Necessary and sufficient conditions for the well sech(r) to bind

In the continuum in three dimensions, H = −∇² − g v(r) (ħ = 1, mass ½), with v(r) = sech(r). For angular momenta ℓ = 0, 1, 2, 3, 5, 7 and 8, bound the coupling at which the first bound state appears.

Bounds and their coefficients are rounded outwards (lower bounds down, sufficient couplings up). The table of lower bounds and the errors come from the printed numbers.

With t = ln r and λ = ℓ + ½, a sector binds exactly when some w(t), which stands for √r times the radial function, has ∫(w′² + λ²w²) dt < g∫q w² dt, where q = r²v. Hölder's inequality and the sharp Sobolev inequality on the line then require g^p I(p) ≥ C(2λ)^(2p−1), with I(p) = ∫q^p dt and C = p^p Γ(p)²/((p − 1)^(p−1) Γ(2p)) (Glaser–Martin–Grosse–Thirring). p = 1 is Bargmann's condition.

I(1) = ∫ r sech(r) dr ≈ 1.83193, so g ≥ 1.0917λ
I(5/4) = ∫ r^(3/2) (sech(r))^(5/4) dr ≈ 1.65081, so g ≥ 1.7266λ^(6/5)
I(3/2) = ∫ r²(sech(r))^(3/2) dr ≈ 1.52276, so g ≥ 1.9294λ^(4/3)
I(2) = ∫ r³ sech²(r) dr ≈ 1.35231, so g ≥ 1.9859λ^(3/2)
I(3) = ∫ r⁵ sech³(r) dr ≈ 1.16888, so g ≥ 1.8331λ^(5/3)
I(4) = ∫ r⁷ sech⁴(r) dr ≈ 1.07489, so g ≥ 1.6851λ^(7/4)
I(6) = ∫ r¹¹ sech⁶(r) dr ≈ 0.992235, so g ≥ 1.4939λ^(11/6)
p → ∞ is Hardy's bound. q peaks at r ≈ 2.07, where dq/dr = r(2 − r tanh(r)) sech(r) vanishes, and q ≤ 1.0645 gives g ≥ 0.93940λ².

The resulting lower bounds on g are:
ℓ | p = 1 | 5/4 | 3/2 | 2 | 3 | 4 | 6 | ∞
0 | 0.545 | 0.751 | 0.7656 | 0.702 | 0.577 | 0.500 | 0.419 | 0.234
1 | 1.63 | 2.80 | 3.31 | 3.648 | 3.603 | 3.42 | 3.14 | 2.11
2 | 2.72 | 5.18 | 6.54 | 7.84 | 8.441 | 8.375 | 8.01 | 5.87
3 | 3.82 | 7.76 | 10.2 | 13.0 | 14.78 | 15.091 | 14.85 | 11.5
5 | 6.00 | 13.3 | 18.7 | 25.6 | 31.4 | 33.28 | 34.013 | 28.4
7 | 8.18 | 19.3 | 28.3 | 40.7 | 52.6 | 57.2 | 60.06 | 52.8
8 | 9.27 | 22.5 | 33.4 | 49.2 | 64.8 | 71.3 | 75.55 | 67.8

As v never rises, the s wave also needs √g ∫√v dr ≥ π/2 (Calogero–Cohn), and ∫√v dr ≈ 2.62206 gives g ≥ 0.358. Martin's s-wave condition is g² ∫v dr ∫r²v dr ≥ 1. Here ∫v dr ≈ 1.57080 and ∫r²v dr ≈ 3.87578, so g ≥ 0.405.

Any trial w gives a sufficient coupling, the left side's integral over the right's. Calogero's has a kink at r = R, and the Sobolev optimizers are smooth.
ℓ = 0: √min(r/R, R/r) with R = 1.9 gives 1/1.1285, or 0.887. √sech(ln(r/1.8)) gives (3π/8)/1.52323, or 0.7735.
ℓ = 1: min(r/R, R/r)^(3/2) with R = 2 gives 3/0.597606, or 5.03. sech(3 ln(r/1.9)/2) gives 4/1.07743, or 3.713.
ℓ = 2: min(r/R, R/r)^(5/2) with R = 2 gives 5/0.39453, or 12.68. sech²(5 ln(r/2)/4) gives 8/0.943645, or 8.478.
ℓ = 3: min(r/R, R/r)^(7/2) with R = 2 gives 7/0.29151, or 24.1. sech³(7 ln(r/2)/6) gives (64/5)/0.846612, or 15.1191.
ℓ = 5: min(r/R, R/r)^(11/2) with R = 2 gives 11/0.18995, or 58.0. sech⁵(11 ln(r/2)/10) gives (512/21)/0.716291, or 34.0378.
ℓ = 7: min(r/R, R/r)^(15/2) with R = 2 gives 15/0.14041, or 106.9. sech⁸(15 ln(r/2)/16) gives (98304/2431)/0.667863, or 60.548.
ℓ = 8: min(r/R, R/r)^(17/2) with R = 2 gives 17/0.12415, or 137.0. sech⁸(17 ln(r/2)/16) gives (32768/715)/0.598955, or 76.516.

A validated node count gives the true thresholds, and relative errors are measured from the middle of its interval. The table has them for the better upper bound and for the best finite p above. Its last columns share out the latter's loss, unless that is negligible, between the two inequalities, in the true state (uncertified).
ℓ | between | upper bound's error | p | its error | Hölder's share | Sobolev's
0 | 0.77158 and 0.77159 | 0.25% | 3/2 | 0.78% | 79% | 21%
1 | 3.6889 and 3.6890 | 0.65% | 2 | 1.1% | 64% | 36%
2 | 8.4644 and 8.4645 | 0.16% | 3 | 0.28% | 69% | 31%
3 | 15.11075 and 15.11076 | 0.055% | 4 | 0.13% | 72% | 28%
5 | 34.03068 and 34.03069 | 0.021% | 6 | 0.052% | 71% | 29%
7 | 60.4613 and 60.4614 | 0.14% | 6 | 0.66% | 54% | 46%
8 | 76.4941 and 76.4942 | 0.029% | 6 | 1.2% | 53% | 47%